A one-dimensional cluster ABCD with contact forces

The real line holds one particle A of mass 5, one particle B of mass 1, one particle C of mass 9 and one particle D of mass 1. H = Σpᵢ²/2mᵢ + Σgᵢⱼδ(xᵢ − xⱼ) over six pairs (ħ = 1), where g(AB) = −2, g(AC) = 0, g(AD) = −3, g(BC) = −1, g(BD) = −1 and g(CD) = −2. Is ABCD stable, and where is the bottom E of its spectrum?

Decimal bounds, including those on the margin of stability, are rounded outwards (lower ones down, upper ones up). Percentages come from the printed bounds.

A pair of reduced mass μ has the cusp exp(−κ|x|), with κ = −μg: κ(AB) = 2 × 5/6 = 5/3, κ(AC) = 0 × 45/14 = 0, κ(AD) = 3 × 5/6 = 5/2, κ(BC) = 1 × 9/10 = 9/10, κ(BD) = 1 × 1/2 = 1/2 and κ(CD) = 2 × 9/10 = 9/5. So AB is bound at −½ × 5/3 × 2 = −5/3, AD is bound at −½ × 5/2 × 3 = −15/4, BC is bound at −½ × 9/10 × 1 = −9/20, BD is bound at −½ × 1/2 × 1 = −1/4 and CD is bound at −½ × 9/5 × 2 = −9/5.

Hall–Post: the internal kinetic energy is the sum of the pairs' relative ones with weights (mᵢ + mⱼ)/16, and each weight divides that pair's energy. That gives E ≥ −(5/3)/(3/8) − (15/4)/(3/8) − (9/20)/(5/8) − (1/4)/(1/8) − (9/5)/(5/8) = −902/45 ≥ −20.0445.

Barta: E is at least the least Hψ/ψ of any positive ψ. The product ψ of the six cusps cancels every δ, and decays in each gap at the rate a = Σκ of the pairs spanning it. With vᵢ = −∂ᵢ ln ψ/mᵢ, the twelve orderings up to reflection have
ordering | a | v | Hψ/ψ = −Σ½mv² | probability, rounded to sum to 1
ABCD | 25/6, 39/10, 24/5 | −5/6, 4/15, −1/10, 24/5 | −4001/300 | 0.0610
ABDC | 25/6, 39/10, 27/10 | −5/6, 4/15, 6/5, 3/10 | −869/300 | 0.1084
ACBD | 25/6, 103/15, 24/5 | −5/6, −3/10, 31/15, 24/5 | −4739/300 | 0.0346
ACDB | 25/6, 103/15, 46/15 | −5/6, −3/10, 19/5, 46/15 | −4219/300 | 0.0542
ADBC | 25/6, 119/30, 27/10 | −5/6, 1/5, 19/15, 3/10 | −889/300 | 0.1066
ADCB | 25/6, 119/30, 46/15 | −5/6, 1/5, 1/10, 46/15 | −1951/300 | 0.0938
BACD | 46/15, 39/10, 24/5 | −46/15, −1/6, −1/10, 24/5 | −4901/300 | 0.0829
BADC | 46/15, 39/10, 27/10 | −46/15, −1/6, 6/5, 3/10 | −1769/300 | 0.1473
BCAD | 46/15, 119/30, 24/5 | −46/15, −1/10, −1/6, 24/5 | −4901/300 | 0.0815
BDAC | 46/15, 103/15, 27/10 | −46/15, −19/5, 5/6, 3/10 | −4219/300 | 0.0837
CABD | 27/10, 103/15, 24/5 | −3/10, −5/6, 31/15, 24/5 | −4739/300 | 0.0535
CBAD | 27/10, 119/30, 24/5 | −3/10, −19/15, −1/6, 24/5 | −3839/300 | 0.0925
The least value, in BACD and BCAD, proves E ≥ −4901/300 ≥ −16.3367. The probabilities go as 1/Πa, and averaging with their unrounded values gives E ≤ −10.1216.

The v need not be a gradient. Squaring ∂ᵢ + mᵢvᵢ proves E ≥ −max Σ½mv² whenever the separation speeds of two neighbours, before and after their exchange, add up to at least −2g: 4 for AB, 0 for AC, 6 for AD, 2 for BC, 2 for BD and 4 for CD. The optimum rounds to this, with v reversed and negated in mirror images.
ordering | v | Σ½mv²
ABCD | −1.2, 0.25, 0.19, 4 | 11.7937
ABDC | −1.76, −0.23, 0.74, 0.93 | 11.9363
ACBD | −0.65, −0.3, 1.76, 4.21 | 11.8721
ACDB | −0.69, −0.33, 3.41, 2.96 | 11.87515
ADBC | −1.78, 0.38, 1.41, 0.79 | 11.7957
ADCB | −1.54, 0.22, 0.48, 3.1 | 11.795
BACD | −2.68, −0.13, −0.08, 4.05 | 11.8635
BADC | −3.45, −0.98, 0.95, 0.82 | 11.8293
BCAD | −2.6, −0.09, −0.14, 4.1 | 11.87045
BDAC | −2.99, −3.38, 0.69, 0.33 | 11.86255
CABD | −0.3, −0.65, 1.8, 4.19 | 11.8593
CBAD | −0.6, −1.11, 0.44, 4.28 | 11.87925
In BACD, for instance, BA has 2.55 + 1.45 = 4 with ABCD, AC has 0.05 − 0.05 = 0 with BCAD and CD has 4.13 − 0.13 = 4 with BADC. Hence E ≥ −11.9363.

For an upper bound, let the rate in a gap depend freely on the two groups that it separates: a = 5.8 for A–BCD, 3 for B–ACD, 4.5 for C–ABD, 4.3 for D–ABC, 5.5 for AB–CD, 6.5 for AC–BD and 5.5 for AD–BC.
ordering | probability | v | Σ½mv² | contacts Σga
ABCD | 0.0623 | −1.16, 0.3, 2/15, 4.3 | 12.73 | −11.6 − 5.5 − 8.6 = −25.7
ABDC | 0.0595 | −1.16, 0.3, 1, 0.5 | 5.034 | −11.6 − 5.5 − 9 = −26.1
ACBD | 0.0527 | −1.16, −7/90, 2.2, 4.3 | 15.06 | −6.5 − 4.3 = −10.8
ACDB | 0.0755 | −1.16, −7/90, 3.5, 3 | 14.02 | −13 − 3 = −16
ADBC | 0.0595 | −1.16, 0.3, 1, 0.5 | 5.034 | −17.4 − 5.5 − 4.5 = −27.4
ADCB | 0.0892 | −1.16, 0.3, 5/18, 3 | 8.256 | −17.4 − 11 − 3 = −31.4
BACD | 0.1204 | −3, −0.5, 2/15, 4.3 | 14.45 | −6 − 8.6 = −14.6
BADC | 0.1150 | −3, −0.5, 1, 0.5 | 6.750 | −6 − 16.5 − 9 = −31.5
BCAD | 0.1204 | −3, −5/18, 0.24, 4.3 | 14.24 | −3 − 12.9 = −15.9
BDAC | 0.0973 | −3, −3.5, 0.4, 0.5 | 12.15 | −3 − 19.5 = −22.5
CABD | 0.0679 | −0.5, −0.4, 2.2, 4.3 | 13.19 | −13 − 4.3 = −17.3
CBAD | 0.0803 | −0.5, −1, 0.24, 4.3 | 11.01 | −4.5 − 11 − 12.9 = −28.4
The unrounded entries give E ≤ −11.1297, and sums of 3, 8 and 24 such functions give −11.2776, −11.3246 and −11.3420 (1.1 s).

Against E ≤ −11.3420, relative gaps are 77% for Hall–Post, 44% for Barta and 4.5% for the unrounded v, whose bound is −11.8541 (20 ms). Uncertified, the optimum's multipliers (and the trial state) give probability 0.147 (0.128) to BCAD, 0.150 (0.128) to BACD and 0.082 (0.106) to BADC, the trial state's three likeliest orderings, while ⟨δ⟩ is 2.29 (2.29) for AB, 2.05 (2.65) for AC, 3.18 (3.05) for AD, 2.01 (1.98) for BC, 1.77 (1.71) for BD and 2.91 (2.66) for CD.

The same bound on the fragments gives thresholds of at least −7.2436 for B + ACD, at least −6.6557 for C + ABD, −21/5 for AD + BC, −52/15 for AB + CD, at least −3.0715 for A + BCD, at least −2.6540 for D + ABC and −1/4 for AC + BD. So ABCD is stable, by at least 4.0984, or about 36% of |E|.